Lower bounds from smaller clusters, for a trion on a neutral donor with hole mass 3 and electron masses 2, 1 and 1 in a plane

Five point charges move in a continuous plane, with H = Σ pᵢ²/2mᵢ + Σᵢ<ⱼ qᵢqⱼ/rᵢⱼ and ħ = 1. Particles 1 to 5 have charges +1, +1, −1, −1, −1 and masses ∞, 3, 2, 1, 1. E is the bottom of the spectrum, with identical particles symmetric in space. Labels such as 13 name groups of particles. Bound E by splitting H.

Bounds are rounded outwards (lower ones down, upper ones up). Gaps, and percentages of them, come from the printed numbers.

If H is split into pieces, E is at least the sum of their ground energies. An attraction −g/r with kinetic energy νk²/2, where the momentum k is conjugate to the separation, has the ground energy −2g²/ν. An isolated pair has ν = 1/mᵢ + 1/mⱼ:
attracting pairs | g | ν | energy alone
13 | 1 | 0.5 | −4
14, 15 | 1 | 1 | −2
23 | 1 | 5/6 | −2.4
24, 25 | 1 | 4/3 | −1.5

Drop the repulsions (12, 34, 35, 45) and divide each particle's kinetic energy equally among its attractions. Rounded down, the pairs get ν₁₃ = 0.25; ν₁₄ = ν₁₅ = 0.5; ν₂₃ = 0.3611; ν₂₄ = ν₂₅ = 11/18, so E ≥ −2[1/0.25 + 2 × 1/0.5 + 1/0.3611 + 2 × 1/(11/18)] ≥ −28.085. Better, particle 2 gives all to 23; 3 gives 0.83 to 13 and 0.17 to 23; 4 gives 0.5 to 14 and 0.5 to 24; 5 gives 0.5 to 15 and 0.5 to 25. Then ν₁₃ = 0.415; ν₁₄ = ν₁₅ = ν₂₄ = ν₂₅ = 0.5; ν₂₃ = 0.4183, and E ≥ −2[1/0.415 + 4 × 1/0.5 + 1/0.4183] ≥ −25.601.

Any combination Σcₙpₙ with cⱼ − cᵢ = 1 (and c₁ = 0) is conjugate to the separation of i and j. A semidefinite program picks
k₁₃ = 0.253p₂ + p₃ + 0.084p₄ + 0.084p₅, ν₁₃ = 0.396
k₁₄ = 0.126p₂ + 0.033p₃ + p₄ + 0.043p₅, ν₁₄ = 0.631
k₁₅ = 0.126p₂ + 0.033p₃ + 0.043p₄ + p₅, ν₁₅ = 0.631
k₂₃ = −0.567p₂ + 0.433p₃ − 0.136p₄ − 0.136p₅, ν₂₃ = 0.521
k₂₄ = −0.292p₂ − 0.054p₃ + 0.708p₄ − 0.067p₅, ν₂₄ = 0.701
k₂₅ = −0.292p₂ − 0.054p₃ − 0.067p₄ + 0.708p₅, ν₂₅ = 0.701
To three decimals, Σνk² is 0.332p₂² + 0.499p₃² + 0.999p₄² + 0.999p₅² − 0.001p₂·p₃ + 0.001p₂·p₄ + 0.001p₂·p₅, and twice the kinetic energy is 0.333p₂² + 0.5p₃² + p₄² + p₅². Unrounded, the latter minus the former is positive semidefinite. So E ≥ −2[1/0.396 + 2 × 1/0.631 + 1/0.521 + 2 × 1/0.701] ≥ −20.935.

A triple can also keep part of a repulsion. Each takes a positive part of the kinetic form, which fixes its three ν (rounded here, with their shares of the isolated values; the rest of each is spent in triples that lack that pair). Its energy is at least inf (hφ)/φ for its Hamiltonian h and any φ > 0 (Barta). Here log φ is a polynomial of 255 terms in compactified distances, and Bernstein expansions verify the infimum. With optimized shares:
134 (and likewise 135): potential −0.32/r₁₃ − 0.51/r₁₄ + 0.53/r₃₄, with ν₁₃ = 0.1391 (28%), ν₁₄ = 0.3527 (35%), ν₃₄ = 0.3785 (25%). Its pair 14 alone would have −1.475, and the triple is above −1.4966.
145: potential −0.33/r₁₄ − 0.33/r₁₅ + 0.41/r₄₅, with ν₁₄ = 0.2387 (24%), ν₁₅ = 0.2387 (24%), ν₄₅ = 0.4196 (21%). Its pair 14 alone would have −0.9124, and the triple is above −0.9217.
234 (and likewise 235): potential −0.275/r₂₃ − 0.39/r₂₄ + 0.47/r₃₄, with ν₂₃ = 0.1682 (20%), ν₂₄ = 0.3382 (25%), ν₃₄ = 0.0554 (3.7%). Its pair 24 alone would have −0.8995, and the triple is above −0.9143.
245: potential −0.45/r₂₄ − 0.45/r₂₅ + 0.59/r₄₅, with ν₂₄ = 0.3607 (27%), ν₂₅ = 0.3607 (27%), ν₄₅ = 0.1274 (6.4%). Its pair 24 alone would have −1.123, and the triple is above −1.1377.
123: potential −0.36/r₁₃ − 0.45/r₂₃ + 0.6/r₁₂, with ν₁₃ = 0.1927 (39%), ν₂₃ = 0.3010 (36%), ν₁₂ = 0.0172 (5.2%). Its pair 13 alone would have −1.345, and the triple is above −1.3593.
124 (and likewise 125): potential −0.16/r₁₄ − 0.16/r₂₄ + 0.2/r₁₂, with ν₁₄ = 0.1645 (16%), ν₂₄ = 0.1804 (14%), ν₁₂ = 0.0008 (0.24%). Its pair 14 alone would have −0.3112, and the triple is above −0.3511.
So E ≥ −2 × 1.4966 − 0.9217 − 2 × 0.9143 − 1.1377 − 1.3593 − 2 × 0.3511 ≥ −8.943.

From above, 300 correlated Gaussians give E ≤ −6.036, in ball arithmetic. Relative to that energy:
pieces | E ≥ | gap | seconds
pairs, equal shares | −28.085 | 365% | –
pairs, tuned shares | −25.601 | 324% | –
pairs, mixed momenta | −20.935 | 247% | 0.02
triples | −8.943 | 48% | 140
Thus −8.943 ≤ E ≤ −6.036, from the row for triples. Triples close 80% of the gap that pairs leave.

The rest is uncertified. The triples' own trial energies add up to −8.825, so up to about 4.1% of their gap comes from bounding them, and the rest from the splitting. With the repulsions dropped, the best triples would give about −19.7. In the Gaussian state the repulsion is 2.19 (12), 3.26 (34, 35) and 1.10 (45), or 44% of the pairs' gap of 14.899. Each triple's mean in that state exceeds its bound. The last column is the loss, relative to |E|, of the best splitting without that triple and its copies.
triple | mean | excess, over all copies | loss without it
134 (×2) | −1.2380 | 0.5172 | 25%
145 | −0.5507 | 0.3710 | 6.3%
234 (×2) | −0.4460 | 0.9366 | 18%
245 | −0.7959 | 0.3418 | 9.9%
123 | −1.1286 | 0.2307 | 22%
124 (×2) | −0.0965 | 0.5092 | 12%

The relaxations' optimal ⟨1/r⟩, beside the Gaussian state's:
pairs | coupling | pairs' optimum | triples' optimum | Gaussians
12 | +1 | dropped | 1.3 | 2.19
13 | −1 | 10.1 | 5.3 | 6.95
14, 15 | −1 | 6.34 | 3.1 | 2.11
23 | −1 | 7.68 | 3.5 | 2.97
24, 25 | −1 | 5.71 | 2.9 | 2.24
34, 35 | +1 | dropped | 0.62 | 1.63
45 | +1 | dropped | 0.58 | 1.10